An exciton in an anisotropic sheet

The reduced masses along x and y are 1 and 20. In effective atomic units H = ½p_x² + 0.025p_y² − 1/r. Enclose E, the lowest level with even parity under x → −x and odd parity under y → −y, in the 2D continuum.

Bounds are rounded outwards (lower ones down, upper ones up). Gaps and percentages come from the printed numbers.

Lowering every inverse mass to 0.05 leaves a Coulomb level with n = 3/2, so E ≥ −1/(2·0.05·1.5²) ≥ −4.445. From above, the trial function r e^(−λr) with n, abs(m) = 3/2, 1 has ⟨H⟩ = 0.14375λ² − (2/3)λ, and λ = 2.3 gives E ≤ −0.772.

To prove E ≥ ε, show that H − ε has no negative eigenvalue. For a share t of the kinetic energy, write H − ε = [t(p² + λ²)/2 − 1/r] + W. The bracket is diagonal in the Sturmians, which are Coulomb functions with the common exponent λ and ⟨1/r⟩ = 1. Its entries are tλn − 1, with n = radial nodes + |m| + ½, so only the first few are negative. W is a sum of squares ‖Xψ‖². Projecting each Xψ on a few Sturmians can only lower it, and leaves a finite matrix (Bazley–Fox).

Take t = 0.05, λ = 8.8 and ε = −1.937, so that W = 0.475p_x² + 0.001. Drop the last term, which is positive. Let c₁ to c₁₂ be ψ's coefficients on (n, abs(m)) = (3/2, 1), (5/2, 1), (7/2, 1), (7/2, 3), (9/2, 1), (9/2, 3), (11/2, 1), (11/2, 3), (11/2, 5), (13/2, 1), (13/2, 3), (13/2, 5). The bracket is nonnegative on all others, and on these it gives
  −0.34c₁² + 0.1c₂² + 0.54c₃² + 0.54c₄² + 0.98c₅² + 0.98c₆² + 1.42c₇² + 1.42c₈² + 1.42c₉² + 1.86c₁₀² + 1.86c₁₁² + 1.86c₁₂².
Projected on n ≤ 11/2, the term in p_x² adds
  1.545(c₁ + (65√3/207)c₂ − (7√6/207)c₃ − 1.497c₄ − (√10/23)c₅ − (2√70/23)c₆ − 0.2058c₇ − 0.4446c₈ − (5√21/207)c₁₀ − (√210/69)c₁₁)²
  + 1.969(c₂ + (11√2/26)c₃ + 0.1545c₄ − (3√30/65)c₅ − (6√210/65)c₆ − (11√5/65)c₇ − 0.8175c₈ − (√7/13)c₁₀ − (3√70/65)c₁₁)²
  + 2.211(c₃ + (√15/15)c₄ + (7√15/55)c₅ + (√105/55)c₆ − (√10/5)c₇ − (2√105/15)c₈ − (√14/11)c₁₀ − (6√35/55)c₁₁)²
  + 3.576(c₄ + (9√7/77)c₆ − (√7/14)c₈ − (3√35/14)c₉ − (3√21/154)c₁₁ − 0.3822c₁₂)²
  + 1.995(c₅ + (√7/7)c₆ − (√210/21)c₁₀ − (2√21/7)c₁₁)²
  + 3.420(c₆ − (√3/6)c₁₁ − (√55/6)c₁₂)².
The sum has the diagonal 1.21, 2.53, 3.47, 7.77, 3.67, 9.44, 2.65, 7.30, 7.17, 3.17, 6.88, 7.61. Eliminating c₁₂ down to c₁ gives the pivots 7.61, 6.64, 2.24, 6.77, 6.00, 1.66, 5.75, 1.70, 4.50, 1.05, 0.643, 0.0026. With no negative pivots, E ≥ −1.937.

Now every square is projected on n ≤ N + 1 and abs(m) ≤ max abs(m) + 1. The upper bound is Rayleigh–Ritz's on n ≤ N, with its own λ, and both are checked in interval arithmetic.
N | max abs(m) | functions | λ | t | lower | upper | gap/binding | seconds, given λ
3/2 | 1 | 1 | 10 | 0.049 | −2.7 | −0.77 | 1.2 | 0.06
5/2 | 2 | 2 | 10 | 0.049 | −2.6 | −0.77 | 1.2 | 0.07
7/2 | 3 | 4 | 9 | 0.047 | −1.96 | −1.20 | 0.49 | 0.06
11/2 | 5 | 9 | 9 | 0.042 | −1.72 | −1.41 | 0.20 | 0.06
15/2 | 7 | 16 | 9 | 0.04 | −1.623 | −1.502 | 0.077 | 0.06
21/2 | 10 | 30 | 9 | 0.039 | −1.589 | −1.541 | 0.031 | 0.07
29/2 | 11 | 54 | 10 | 0.031 | −1.5730 | −1.5593 | 0.0087 | 0.07
41/2 | 13 | 98 | 12 | 0.021 | −1.5686 | −1.5644 | 0.0027 | 0.09
57/2 | 16 | 168 | 12 | 0.021 | −1.56731 | −1.56595 | 8.7e-4 | 0.2
81/2 | 20 | 310 | 15 | 0.013 | −1.566778 | −1.566607 | 1.1e-4 | 0.3
113/2 | 25 | 572 | 20 | 0.0078 | −1.5667030 | −1.5666946 | 5.4e-6 | 1
The binding energy obeys 1.5666946 ≤ −E ≤ 1.5667030, and relative gaps use its lower end. The earlier lower bounds fall short of the best upper one by 184% (heaviest mass) and 24% (the worked projection).

At N = 81/2 and ε = −1.566778, W = 0.4935p_x² + 0.0185p_y² + 0.104278. Without the term in p_x², the bound is −6.0; without p_y², the bound is −3.2.

Keeping only the lowest angular momenta, at N = 81/2 and the same λ, with t searched afresh:
max abs(m) | its weight in ψ at N = 113/2 (uncertified) | lower | upper
1 | 0.7146 | −2.8 | −0.77
3 | 0.2041 | −1.97 | −1.22
5 | 0.0575 | −1.70 | −1.43
7 | 0.0166 | −1.610 | −1.519
9 | 0.0049 | −1.581 | −1.549

The best Ritz function's moments (uncertified), with the first trial's in brackets, are ⟨1/r⟩ ≈ 3.13 (1.53), ⟨x²⟩ ≈ 0.241 (0.236), ⟨y²⟩ ≈ 0.0777 (0.709), ⟨p_x²⟩ ≈ 1.40 (1.32) and ⟨p_y²⟩ ≈ 34.6 (3.97).

Other levels, bounded the same way:
sector | level | lower | upper | level − E ≥ | ≤
even in x, even in y | 1 | −7.2339 | −7.2244 | −5.6673 | −5.6576
odd in x, even in y | 1 | −0.3708 | −0.3707 | 1.1958 | 1.1961
odd in x, odd in y | 1 | −0.2392 | −0.2391 | 1.3274 | 1.3277

The sector's lowest level of H + gp_y² is concave in g, and its slope is the mean ⟨p_y²⟩. So the chords between lower bounds at ±g and E ≤ −1.5666946 enclose that mean.
g | lower at g | lower at −g | mean ≥ | ≤
0.007 | −1.3642428 | −1.8720824 | 28 | 44
0.0008 | −1.5396219 | −1.5950582 | 33.8 | 35.5
0.00008 | −1.5639392 | −1.5694796 | 34.44 | 34.82